A Peierls distortion of the spinless t–V model on the plaquette ladder at n = 1/2

Spinless fermions move on an infinite one-dimensional lattice with sites A, B, C and D in each cell. Each cell's bonds, with the far end's cell offset in brackets, are of three types:
  α (in plaquettes): A–B, C–D, with t = 1, V = 0.5
  β (in plaquettes): A–C, B–D, with t = 1, V = 0.5
  γ (between plaquettes): B–A(1), D–C(1), with t = 0.3, V = 0.15
Each site has three bonds.

  H = Σ_bonds [−t T_ij + V q_i q_j],

with T_ij = c†_i c_j + h.c. and q_i = n_i − ½. There are n = 1/2 fermions per site, or 2 per cell, and e is the ground-state energy per site. A static distortion multiplies t by 1 + u on A–B, and by 1 − u on C–D, at an elastic cost Ku² per site, with |u| ≤ 1. For which K does the minimum of Φ = e(u) + Ku² provably lie at u ≠ 0, and where?

Bounds on e, Φ and |u| are rounded outwards (lower ones down, upper ones up), and the limits on K down. Gaps come from the printed numbers.

Lower bounds come from Anderson's argument. In a symmetry-averaged state equivalent terms have equal means, so one cell of H has the same mean as any cluster operator h with the same total coefficient for each type of term. That mean is at least the lowest level of h over all particle numbers. All sites are equivalent. At u ≠ 0 only the symmetries that keep the distortion count, so some types split. The coefficients are optimized on the sites A0 B0 C0 D0 A1 C1, and then on A0 B0 C0 D0 A1 B1 C1 D1 A2 B2 C2 D2 A3, in 2 s a point. Sites are named by position, so B1 is site B of cell 1. Upper bounds are from matrix-product states of bond dimension up to 56. The gap between the two is given relative to the energy 0.5985 that the undistorted trial state gains over uncorrelated sites, filled at random. These have energy 0.

At u = 0, with sites numbered from 1 as listed, the coefficients on six sites round to
  h = −2(T_12 + T_34)/2 − 0.79 T_13 − 1.08 T_24 − 0.13 T_56 − 0.6(T_25 + T_46)/2 + (q_1 q_2 + q_3 q_4)/2 + 0.51 q_1 q_3 + 0.93 q_2 q_4 − 0.44 q_5 q_6 + 0.3(q_2 q_5 + q_4 q_6)/2.
With 0, 1, 2, … fermions the lowest levels are about 0.57, −2.07, −2.49, −2.593, −2.49, −2.07, 0.57. The proved minimum gives e ≥ −2.5932/4 = −0.6483.

At u = 0.5, the coefficients on six sites round to
  h = −1.5 T_12 − 0.76 T_13 − 1.04 T_24 − 0.2 T_56 − 0.5 T_34 − 0.3 T_25 − 0.3 T_46 + 0.5 q_1 q_2 + 0.52 q_1 q_3 + 0.92 q_2 q_4 − 0.44 q_5 q_6 + 0.5 q_3 q_4 + 0.15 q_2 q_5 + 0.15 q_4 q_6.
The levels are about 0.57, −2.16, −2.633, −2.666, −2.633, −2.16, 0.57. The proved minimum gives e ≥ −2.6660/4 = −0.6665.

The table's other lower bounds, including all those on 13 sites, come from separate certificates that are not shown. Unless stated otherwise, what follows uses the better lower bound in each row.
u | lower bound, 6 sites | lower bound, 13 sites | upper bound | gap
0 | −0.6483 | −0.6051 | −0.5985 | 1.1%
0.1 | −0.6491 | −0.6064 | – | –
0.2 | −0.6513 | −0.6100 | −0.6041 | 0.99%
0.3 | −0.6549 | −0.6166 | −0.6117 | 0.82%
0.4 | −0.6600 | −0.6270 | −0.6226 | 0.74%
0.5 | −0.6665 | −0.6411 | −0.6370 | 0.69%
0.6 | −0.6744 | −0.6584 | −0.6557 | 0.45%
0.8 | −0.7183 | −0.7139 | −0.7120 | 0.32%
1 | −0.7846 | −0.7798 | – | –

The lattice distorts if some trial state has Φ below the lower bound at u = 0:
  u = 0.2: −0.6041 is too high
  u = 0.3: (−0.6051 + 0.6117)/0.3² proves it for K < 0.073
  u = 0.4: (−0.6051 + 0.6226)/0.4² proves it for K < 0.109
  u = 0.5: (−0.6051 + 0.6370)/0.5² proves it for K < 0.127
  u = 0.6: (−0.6051 + 0.6557)/0.6² proves it for K < 0.140
  u = 0.8: (−0.6051 + 0.7120)/0.8² proves it for K < 0.167
So u ≠ 0 for every K < 0.167. The bound from six sites would reach K < 0.099. If the trial energy at u = 0 were exact, the limit would be 0.177.

A symmetry reverses u, and e is concave in u since H is linear in it. So between grid points e lies above the chords of the lower bounds. At K = 0.13 the best trial state has Φ ≤ −0.7120 + 0.13 × 0.8² ≤ −0.6288.
range of u | slope of the chord | Φ is at least | verdict
0 to 0.1 | −0.013 | −0.6055 | excluded
0.1 to 0.2 | −0.036 | −0.6053 | excluded
0.2 to 0.3 | −0.066 | −0.6052 | excluded
0.3 to 0.4 | −0.104 | −0.6062 | excluded
0.4 to 0.5 | −0.141 | −0.6086 | excluded
0.5 to 0.6 | −0.173 | −0.6116 | excluded
0.6 to 0.8 | −0.2775 | −0.6307 | possible
0.8 to 1 | −0.3295 | −0.6498 | possible
Solving for the crossings, and rounding outwards, leaves 0.77 ≤ |u| ≤ 1.

At K = 0.092, u = 0.8 gives Φ ≤ −0.6531, which leaves 0.78 ≤ |u| ≤ 1. At K = 0.3, u = 0 gives Φ ≤ −0.5985, which leaves |u| ≤ 0.2. At K = 0.8, u = 0 gives Φ ≤ −0.5985, which leaves |u| ≤ 0.1.